Lattice gas on a chain with the infinite-range repulsion 36/r²

Each site of an infinite chain holds at most one classical particle, and every pair at distance r costs V(r) = 36/r². Bound the least energy per site, E₀, over all configurations of density θ = 4/17, 4/15, 4/13, 5/13 or 7/13.

Bounds, including those on the terms of a sum, are rounded outwards (lower ones down, upper ones up). Values marked “about” are rounded to the nearest, and percentages come from the printed numbers.

Number the particles along the chain. The distance from one to its k-th successor is an integer with mean k/θ. If a potential U is convex, Jensen's inequality says that it costs least when that distance takes only the two nearest integers. Summing over k gives Hubbard's lower bound. Here V is convex, with second differences 22, 13/4, 47/50, …, so take U = V.

At θ = 4/17, k = 1 to 4 cost at least (3U(4) + U(5))/4 = 2.0475, (U(8) + U(9))/2 ≥ 0.50347, (U(12) + 3U(13))/4 ≥ 0.22226 and U(17) ≥ 0.12456 per particle. Each further 4 in k adds 17 to the distances, and all those terms add at least 0.44133. The sum, times θ, gives E₀ ≥ 0.78567. Particles at ⌊k/θ⌋ repeat 10001000100010000 and have just these distances, so they are a ground state, and the same series, rounded up, gives E₀ ≤ 0.78568. Allowing real distances k/θ would give about 0.77141, which is 1.8% below that, and keeping only k = 1 would give 0.48176, or 39% below. The bound has a kink in θ wherever k/θ is an integer r, so the chemical potential jumps by Σ r[V(r−1) − 2V(r) + V(r+1)], here over r = 17, 34, …, which is about 0.0531.

At θ = 4/15, k = 1 to 4 cost at least (U(3) + 3U(4))/4 = 2.6875, (U(7) + U(8))/2 ≥ 0.6485, (3U(11) + U(12))/4 ≥ 0.2856 and U(15) = 0.16 per particle. Each further 4 in k adds 15 to the distances, and all those terms add at least 0.5669. The sum, times θ, gives E₀ ≥ 1.1596. Particles at ⌊k/θ⌋ repeat 100100010001000 and have just these distances, so they are a ground state, and the same series, rounded up, gives E₀ ≤ 1.1597. Allowing real distances k/θ would give about 1.1229, which is 3.2% below that, and keeping only k = 1 would give 0.7166, or 38% below. The jump in chemical potential is a sum over r = 15, 30, …, which is about 0.0774.

At θ = 4/13, k = 1 to 4 cost at least (3U(3) + U(4))/4 = 3.5625, (U(6) + U(7))/2 ≥ 0.86734, (U(9) + 3U(10))/4 ≥ 0.38111 and U(13) ≥ 0.21301 per particle. Each further 4 in k adds 13 to the distances, and all those terms add at least 0.75496. The sum, times θ, gives E₀ ≥ 1.7781. Particles at ⌊k/θ⌋ repeat 1001001001000 and have just these distances, so they are a ground state, and the same series, rounded up, gives E₀ ≤ 1.7782. Allowing real distances k/θ would give about 1.7250, which is 3.0% below that, and keeping only k = 1 would give 1.0961, or 38% below. The jump in chemical potential is a sum over r = 13, 26, …, which is about 0.119.

At θ = 5/13, k = 1 to 5 cost at least (2U(2) + 3U(3))/5 = 6, (4U(5) + U(6))/5 = 1.352, (U(7) + 4U(8))/5 ≥ 0.596938, (3U(10) + 2U(11))/5 ≥ 0.335008 and U(13) ≥ 0.213017 per particle. Each further 5 in k adds 13 to the distances, and all those terms add at least 0.966525. The sum, times θ, gives E₀ ≥ 3.6398. Particles at ⌊k/θ⌋ repeat 1010010100100 and have just these distances, so they are a ground state, and the same series, rounded up, gives E₀ ≤ 3.6399. Allowing real distances k/θ would give about 3.3692, which is 7.4% below that, and keeping only k = 1 would give 2.3076, or 37% below. The jump in chemical potential is a sum over r = 13, 26, …, which is about 0.119.

At θ = 7/13, k = 1 to 7 cost at least (U(1) + 6U(2))/7 ≥ 12.8571, (2U(3) + 5U(4))/7 = 2.75, (3U(5) + 4U(6))/7 ≥ 1.1885, (4U(7) + 3U(8))/7 ≥ 0.6608, (5U(9) + 2U(10))/7 ≥ 0.4203, (6U(11) + U(12))/7 ≥ 0.2907 and U(13) ≥ 0.2130 per particle. Each further 7 in k adds 13 to the distances, and all those terms add at least 1.3909. The sum, times θ, gives E₀ ≥ 10.646. Particles at ⌊k/θ⌋ repeat 1101010101010 and have just these distances, so they are a ground state, and the same series, rounded up, gives E₀ ≤ 10.647. Allowing real distances k/θ would give about 9.245, which is 13% below that, and keeping only k = 1 would give 6.923, or 35% below. The jump in chemical potential is a sum over r = 13, 26, …, which is about 0.119.